Exactly solvable pieces for the spin-1 Heisenberg model on a six-coordinated tetragonal net, J = (−1, 2/3, 1/3)

Spins 1 sit on an infinite six-coordinated tetragonal net. Its 3D cell has eight sites (A1 to A8), and A8(0,0,1) is A8 shifted by (0,0,1) cells. Each cell's 24 bonds form three symmetry classes:
class 1, J₁ = −1: A1–A2, A1–A5, A2–A6, A3–A4, A3–A7, A4–A8(0,0,1), A5–A6, A7–A8(0,0,1) (making squares)
class 2, J₂ = 2/3: A1–A2(1,0,0), A1–A5(0,1,0), A2–A6(0,1,0), A3–A4(1,0,0), A3–A7(0,−1,0), A4–A8(0,−1,1), A5–A6(1,0,0), A7–A8(1,0,1) (making squares)
class 3, J₃ = 1/3: A1–A3, A1–A3(0,0,−1), A2–A7, A2–A7(0,0,−1), A4–A5, A4–A5(0,0,1), A6–A8, A6–A8(0,0,1) (making chains)
H = Σ J Sᵢ·Sⱼ counts each bond once, with ħ = 1. Bound the ground-state energy per site, e.

Decimal bounds are rounded outwards (lower ones down, upper ones up). Gaps and percentages come from the printed numbers.

Let cₖ be the mean of ⟨S·S⟩ over class k. The classes have 1, 1 and 1 bonds per site, so e = −c₁ + (2/3)c₂ + (1/3)c₃. An operator inequality on a small piece, averaged over its symmetry copies, constrains c₁, c₂ and c₃ in any state. Minimizing e under such constraints gives a lower bound. A piece's sites are numbered as listed, and a sum of spins shares its letter with its quantum number.

Single bonds allow −2 ≤ c₁, c₂, c₃ ≤ 1, so e ≥ −3, with the optimum c = (1, −2, −2).

Stars.
(a) On the three-arm star {A1, A3, A2(1,0,0), A5(0,1,0)}, K = S₂+S₃+S₄ and T = S₁+K give S₁·K = (1/2)T(T+1) − (1/2)K(K+1) − 1, with minimum −4 at (K, T) = (3, 2) (next −3 at (2, 1), then −2 at (1, 0)). Its bonds 1–3, 1–4 (class 2) and 1–2 (class 3) give 2c₂ + c₃ ≥ −4, which the last optimum's −6 violates.
By c₁ ≤ 1 and (a), e = (−c₁) + (1/3)(2c₂ + c₃) ≥ −1 − 4/3 = −7/3, now at c = (1, −3/2, −1).

Complete multipartite pieces.
(b) On the square {A1, A6(1,1,0), A2(1,0,0), A5(0,1,0)} (opposite corners first), K = S₁+S₂, L = S₃+S₄ and T = K+L give K·L = (1/2)T(T+1) − (1/2)L(L+1) − (1/2)K(K+1), with minimum −6 at (K, L, T) = (2, 2, 0) (next −5 at (2, 2, 1)). Its four bonds of class 2 give 4c₂ ≥ −6, which the last optimum's −6 just meets.
They gain nothing, as c = (1, −3/2, −1) still satisfies all 4 inequalities kept for these pieces. The others aren't listed here.

Trial states give upper bounds.
Put A3, A4, A7 and A8 down and A1, A2, A5 and A6 up, reversing with each step along the first or second axis. Then 0 of 8, 8 of 8 and 8 of 8 bonds are antiparallel, so c = (1, −1, −1) and e ≤ −2.
On each antiparallel bond, with i up and j down, now apply exp(−2iθ SˣᵢSʸⱼ), and write s = sin θ, u = cos θ. These gates commute, and a partner of spin S shortens a site's mean spin by u^(2S). Summing 2S over a site's partners gives m = 8. With g = uᵐ⁻¹, a gated bond's ⟨S·S⟩ is multiplied by gᵢgⱼ + s(gᵢ + gⱼ), and any other's by u^(2S) for each partner that its ends don't share:
  c₁ = u¹⁶
  c₂ = −u¹⁴ − 2su⁷
  c₃ = −u¹⁴ − 2su⁷
At s = 0.07, c ≈ (0.96147, −1.10381, −1.10381) and e ≤ −2.0652.

Each row keeps the pieces above it, except in the last column. Gaps run from the exact fractions above to the −2.0652 of the gated state, relative to its magnitude.
pieces added | inequalities kept for these pieces (the strongest for each left side) | e ≥ | gap | e ≥ from these and single bonds
single bonds | 6 | −3.0000 | 45% | −3.0000
stars | 16 | −2.3334 | 13% | −2.3334
complete multipartite pieces | 4 | −2.3334 | 13% | −2.6667
The last column also rests on:
  for complete multipartite pieces, e = (−c₁) + (1/3)c₃ + (1/6)(4c₂) ≥ −1 − 2/3 − 1 = −8/3
Of the inequalities kept in all rows together, 18 aren't printed above, as no bound in the table needs them.

So −2.3334 ≤ e ≤ −2.0652. The gated state leaves slack 0.0385 in c₁ ≤ 1 and 0.6886 in (a). Multiplied by 1 and 1/3, that is 14% and 86% of the gap of 0.2682. With e ≤ −2.0652, the inequalities above force c₁ ≥ 0.731; −1.500 ≤ c₂ ≤ −0.597; c₃ ≤ −0.195.

Varying J₂ alone also uses:
  2c₃ ≥ −3, from equal weights on the two-arm star {A1, A3, A3(0,0,−1)}
  2c₂ + 2c₃ ≥ −5, from equal weights on the four-arm star {A1, A3, A2(1,0,0), A3(0,0,−1), A5(0,1,0)}
The bound is then a broken line:
J₂ | optimal c | e ≥
0 to 1/3 | (1, −1, −3/2) | −3/2 − J₂
1/3 to 2 | (1, −3/2, −1) | −4/3 − (3/2)J₂